Lower bounds from smaller clusters, for charges (+3, −4, +3, −2) of masses (10, 5, 1, 1)

Four point charges move in continuous three-dimensional space, with H = Σ pᵢ²/2mᵢ + Σᵢ<ⱼ qᵢqⱼ/rᵢⱼ and ħ = 1. Particles 1 to 4 have charges +3, −4, +3, −2 and masses 10, 5, 1, 1. E is the bottom of the spectrum, at zero total momentum. Labels such as 12 name groups of particles. Bound E by splitting H.

Bounds are rounded outwards (lower ones down, upper ones up). Gaps, and percentages of them, come from the printed numbers.

If H is split into pieces, E is at least the sum of their ground energies. An attraction −g/r with kinetic energy νk²/2, where the momentum k is conjugate to the separation, has the ground energy −g²/(2ν). An isolated pair has ν = 1/mᵢ + 1/mⱼ:
attracting pairs | g | ν | energy alone
12 | 12 | 0.3 | −240
14 | 6 | 1.1 | −16.36
23 | 12 | 1.2 | −60
34 | 6 | 2 | −9

Drop the repulsions (13, 24) and divide each particle's kinetic energy equally among its attractions. Rounded down, the pairs get ν₁₂ = 0.15; ν₁₄ = 0.55; ν₂₃ = 0.6; ν₃₄ = 1, so E ≥ −½[144/0.15 + 36/0.55 + 144/0.6 + 36/1] ≥ −650.73. Better, particle 1 gives all to 12; 2 gives all to 12; 3 gives all to 23; 4 gives 0.5 to 14 and 0.5 to 34. Then ν₁₂ = 0.3; ν₁₄ = ν₃₄ = 0.5; ν₂₃ = 1, and E ≥ −½[144/0.3 + 2 × 36/0.5 + 144/1] = −384.00.

At zero total momentum p₁ can be eliminated, and any combination Σcₙpₙ with cⱼ − cᵢ = 1 (and c₁ = 0) is conjugate to the separation of i and j. A semidefinite program picks
k₁₂ = p₂ + 0.474p₃ + 0.333p₄, ν₁₂ = 0.297
k₁₄ = 0.016p₂ + 0.105p₃ + p₄, ν₁₄ = 0.686
k₂₃ = −0.044p₂ + 0.956p₃ + 0.161p₄, ν₂₃ = 1.024
k₃₄ = −0.005p₂ − 0.334p₃ + 0.666p₄, ν₃₄ = 0.795
To three decimals, Σνk² is 0.299p₂² + 1.099p₃² + 1.098p₄² + 0.2p₂·p₃ + 0.2p₂·p₄ + 0.199p₃·p₄, and twice the kinetic energy is 0.3p₂² + 1.1p₃² + 1.1p₄² + 0.2p₂·p₃ + 0.2p₂·p₄ + 0.2p₃·p₄. Unrounded, the latter minus the former is positive semidefinite. So E ≥ −½[144/0.297 + 36/0.686 + 144/1.024 + 36/0.795] ≥ −361.62.

A triple can also keep part of a repulsion. Each takes a positive part of the kinetic form, which fixes its three ν (rounded here, with their shares of the isolated values; the rest of each is spent in triples that lack that pair). Its energy is at least inf (hφ)/φ for its Hamiltonian h and any φ > 0 (Barta). Here log φ is a polynomial of 255 terms in compactified distances, and Bernstein expansions verify the infimum. With optimized shares:
124: potential −4.08/r₁₂ − 6/r₁₄ + 5.84/r₂₄, with ν₁₂ = 0.1019 (34%), ν₁₄ = 0.2221 (20%), ν₂₄ = 0.2164 (18%). Its pair 12 alone would have −81.68, and the triple is above −82.363.
123: potential −7.92/r₁₂ − 10.08/r₂₃ + 9/r₁₃, with ν₁₂ = 0.1981 (66%), ν₂₃ = 0.5665 (47%), ν₁₃ = 0.4634 (42%). Its pair 12 alone would have −158.3, and the triple is above −160.280.
234: potential −1.92/r₂₃ − 6/r₃₄ + 2.16/r₂₄, with ν₂₃ = 0.5710 (48%), ν₃₄ = 1.9094 (95%), ν₂₄ = 0.6242 (52%). Its pair 34 alone would have −9.427, and the triple is above −9.517.
No attraction goes to 134. So E ≥ −82.363 − 160.280 − 9.517 ≥ −252.16.

From above, 200 correlated Gaussians give E ≤ −250.54, in ball arithmetic. Relative to that energy:
pieces | E ≥ | gap | seconds
pairs, equal shares | −650.73 | 160% | –
pairs, tuned shares | −384.00 | 53% | –
pairs, mixed momenta | −361.62 | 44% | 0.06
triples | −252.16 | 0.65% | 140
Thus −252.16 ≤ E ≤ −250.54, from the row for triples. Triples close 99% of the gap that pairs leave.

The rest is uncertified. The triples' own trial energies add up to −250.95, so up to about 75% of their gap comes from bounding them, and the rest from the splitting. With the repulsions dropped, the best triples would give about −358. In the Gaussian state the repulsion is 23.1 (13) and 14.1 (24), or 33% of the pairs' gap of 111.08. Each triple's mean in that state exceeds its bound. The last column is the loss, relative to |E|, of the best splitting without that triple and its copies.
triple | mean | excess, over all copies | loss without it
124 | −81.469 | 0.894 | 6.3%
123 | −159.714 | 0.566 | 23%
234 | −9.362 | 0.155 | 2.0%

The relaxations' optimal ⟨1/r⟩, beside the Gaussian state's:
pairs | coupling | pairs' optimum | triples' optimum | Gaussians
12 | −12 | 40.4 | 40 | 40.0
13 | +9 | dropped | 2.9 | 2.57
14 | −6 | 8.75 | 2.0 | 1.76
23 | −12 | 11.7 | 3.0 | 2.60
24 | +8 | dropped | 1.9 | 1.76
34 | −6 | 7.55 | 2.9 | 2.82